Delsarte–Yudin bounds for 66 axes on ℝP² with the logarithmic repulsion −ln r

N = 66 undirected axes in ℝ³ act as classical particles. Two at an angle θ have the distance r = sin θ. The energy E sums −ln r over all 2145 pairs, and E₀ is its minimum.

Bounds are rounded outwards (lower ones down, upper ones up). Gaps come from the printed bounds, and shares of the gap are rounded so that they add up.

With t = cos²θ, a pair has f(t) = −½ ln(1 − t). The zonal polynomials of ℝP² are P₁ = (3t − 1)/2, P₂ = (35t² − 30t + 3)/8, P₃ = (231t³ − 315t² + 105t − 5)/16, P₄ = (6435t⁴ − 12012t³ + 6930t² − 1260t + 35)/128, P₅ = (46189t⁵ − 109395t⁴ + 90090t³ − 30030t² + 3465t − 63)/256, P₆ = (676039t⁶ − 1939938t⁵ + 2078505t⁴ − 1021020t³ + 225225t² − 18018t + 231)/1024, … By the addition theorem, each structure factor S_k = 1 + (1/33) Σ_pairs P_k(t) is a sum of squares. For h = Σ c_k P_k,
E = 2178 c₀ − 33 h(1) + Σ_pairs (f − h) + 33 Σ_(k≥1) c_k S_k,
so E₀ ≥ 2178 c₀ − 33 h(1) if h ≤ f and c₁, c₂, … ≥ 0.

Where should h touch f? The uniform moments are ⟨t^j⟩ = 1/3, 1/5, 1/7, 1/9, 1/11, 1/13, 1/15, 1/17, 1/19, … If S₁ to S_m vanished, a particle's 65 partners would have Σ t^j = 66⟨t^j⟩ − 1 = 21, 61/5, 59/7, 19/3, 5, 53/13, 17/5, 49/17, 47/19, … up to j = m. Rule m, the Gauss or Radau quadrature for these sums, puts w partners at each root t of a polynomial. As f's derivatives are nonnegative, its Hermite interpolant there is an h ≤ f. Each has c_k ≥ 0, and proves E₀ ≥ 33 Σ w f. The last column is the rule's own 1 + Σ w P_(m+1)(t), which no real configuration can make negative. All entries are calculated from the unrounded t and w.
m | polynomial | t (w) | f(t) | lower bound | S_(m+1)
1 | 65t − 21 | 0.323 (65) | 0.1951 | 418 | −24
2 | t(105t − 61) | 0 (28.85), 0.581 (36.15) | 0, 0.4349 | 518.7 | −19
3 | 175t² − 145t + 14 | 0.112 (42.29), 0.717 (22.71) | 0.05915, 0.6311 | 555.5 | −16
4 | t(294t² − 315t + 65) | 0 (18.41), 0.279 (31), 0.792 (15.59) | 0, 0.1636, 0.7861 | 571.6 | −14
5 | 3927t³ − 5145t² + 1645t − 75 | 0.054 (30.21), 0.419 (23.34), 0.837 (11.45) | 0.02802, 0.2713, 0.9067 | 579.38 | −12
6 | t(6435t³ − 9933t² + 4305t − 455) | 0 (13.44), 0.156 (24.57), 0.523 (18.08), 0.864 (8.91) | 0, 0.08506, 0.3703, 0.9976 | 583.17 | −10
7 | 40755t⁴ − 72072t³ + 39270t² − 6720t + 175 | 0.032 (23.17), 0.259 (20.09), 0.598 (14.41), 0.880 (7.33) | 0.01601, 0.1499, 0.4550, 1.062 | 584.96 | −7.8
8 | t(5525t⁴ − 10920t³ + 7098t² − 1680t + 105) | 0 (10.4), 0.096 (19.71), 0.345 (16.58), 0.647 (11.87), 0.889 (6.43) | 0, 0.05041, 0.2112, 0.5201, 1.101 | 585.708 | −4.9
9 | 29393t⁵ − 62985t⁴ + 46410t³ − 13650t² + 1365t − 21 | 0.019 (17.91), 0.160 (16.58), 0.401 (14.03), 0.671 (10.43), 0.893 (6.05) | 0.009411, 0.08695, 0.2559, 0.5562, 1.117 | 585.927 | 0
The rule for m = 10 is the same. Rule 9 has S₁₁ = 13, S₁₂ = −4.5, S₁₃ = −0.50, S₁₄ = 0.15, S₁₅ = 0.41.

For an explicit h of degree 5, round the nodes to 0.05, 0.05, 0.4, 0.4, 0.85, 0.85 (doubled where h is tangent). Calculated unrounded and shown to 5 decimals, f's divided differences are
order 0: 0.02565, 0.02565, 0.25541, 0.25541, 0.94856, 0.94856
order 1: 0.52632, 0.65647, 0.83333, 1.54033, 3.33333
order 2: 0.37188, 0.50531, 1.5711, 3.98446
order 3: 0.38122, 1.33223, 5.36302
order 4: 1.18877, 5.03849
order 5: 4.81215
h = 0.02565 + 0.52632(t − 0.05) + 0.37188(t − 0.05)² + 0.38122(t − 0.05)²(t − 0.4) + 1.18877(t − 0.05)²(t − 0.4)² + 4.81215(t − 0.05)²(t − 0.4)²(t − 0.85)
= −0.00128 + 0.55948t − 0.60898t² + 4.15958t³ − 7.2325t⁴ + 4.81215t⁵
= 0.2915 + 0.7661 P₁ + 0.34487 P₂ + 0.17647 P₃ + 0.08284 P₄ + 0.02667 P₅.
Here f − h = (t − 0.05)²(t − 0.4)²(t − 0.85)² f⁽⁶⁾(ξ)/720 ≥ 0, h(1) = 1.68845 and E₀ ≥ 579.1.

Rule 9 violates S₁₂ ≥ 0. Linear programs go further, with h ≤ f proved in interval arithmetic.
degree | k > 9 held at S_k ≈ 0 | nearest shells t (w) with w ≥ 0.01, uncertified | lower bound | next S_k ≤ −0.002 (k ≤ 28) | seconds
12 | 12 | 0.407 (13.61), 0.673 (10.29), 0.893 (6.03) | 585.938 | S₁₃ = −5.3 | 0.07
13 | 12, 13 | 0.423 (12.17), 0.677 (10.01), 0.893 (5.99) | 585.952 | S₁₄ = −5.3 | 0.09
14 | 12, 13, 14 | 0.47 (7.44), 0.682 (9.47), 0.894 (5.94) | 585.968 | S₁₅ = −5.0 | 0.08
15 | 12, 13, 14, 15 | 0.544 (4.49), 0.691 (8.41), 0.894 (5.89) | 585.983 | S₁₆ = −4.2 | 0.08
28 | 12, 13, 14, 15, 16, 17, 20, 21, 24, 25, 26, 27 | 0.625 (5.96), 0.714 (5.14), 0.895 (5.81) | 586.000 | – | 0.1

The best of 1000 numerical descents has, numerically, the point group S6, 22 kinds of site and the Delaunay coordinations 5 (×6), 6 (×60), with t from 3×10⁻⁷ to 0.914. Its verified energy gives 586.000 ≤ E₀ ≤ 586.135. Random positions average 658.20, so the correlation energy (the amount that the upper bound saves) is 72.07. Relative to the correlation energy, the gap is 233% at degree 1, 94% at 2, 43% at 3, 20% at 4, 9.4% at 5, 4.1% at 6, 1.6% at 7, 0.59% at 8, 0.29% at 9, 0.27% at 12, 0.25% at 13, 0.23% at 14, 0.21% at 15 and 0.19% at 28.

Of the remaining gap of 0.135, Σ (f − h) supplies 54.6% (all shares are uncertified, and from unrounded values). Here the trial's pairs are assigned to the relaxed optimum's nearest shell in t, for the first 7 of 11:
r | partners, relaxed | partners, trial | share of gap
0.325 | 5.81 | 5.91 | 49.5%
0.535 | 5.14 | 4.64 | 4.4%
0.612 | 5.96 | 7.09 | 0.6%
0.759 | 9.39 | 7.36 | 0.1%
0.833 | 5.93 | 6.82 | under 0.1%
0.891 | 1.66 | 4.27 | under 0.1%
0.919 | 10.4 | 5.73 | under 0.1%
The S_k supply 45.4%, with 12.4% from those that the next table leaves out. Forbidding P_k at degree 28 adds the last column to the relative gap. A 0 means zero within the solvers' tolerance.
k | c_k | relaxed S_k | trial S_k | share of gap | loss
1 | 0.795 | 0 | 3.9×10⁻⁶ | 0.1% | 687%
2 | 0.385 | 0 | 0.00011 | 1.0% | 193%
7 | 0.0199 | 0 | 0.0060 | 2.9% | 3.1%
8 | 0.00772 | 0 | 0.020 | 3.9% | 1.2%
9 | 0.00192 | 0 | 0.036 | 1.7% | 0.34%
10 | 0 | 2.5 | 4.0 | 0% | 0
11 | 0 | 6.6 | 3.6 | 0% | 0
12 | 0.000549 | 0 | 0.80 | 10.9% | 0.056%
13 | 0.000913 | 0 | 0.28 | 6.4% | 0.050%
14 | 0.000896 | 0 | 0.28 | 6.1% | 0.041%

No slack term can exceed the gap, so a ground state has every r ≥ 0.16 (by interval bounds on the last f − h; the trial's least is 0.294) and S₁ ≤ 0.135/(33c₁) ≤ 0.0052.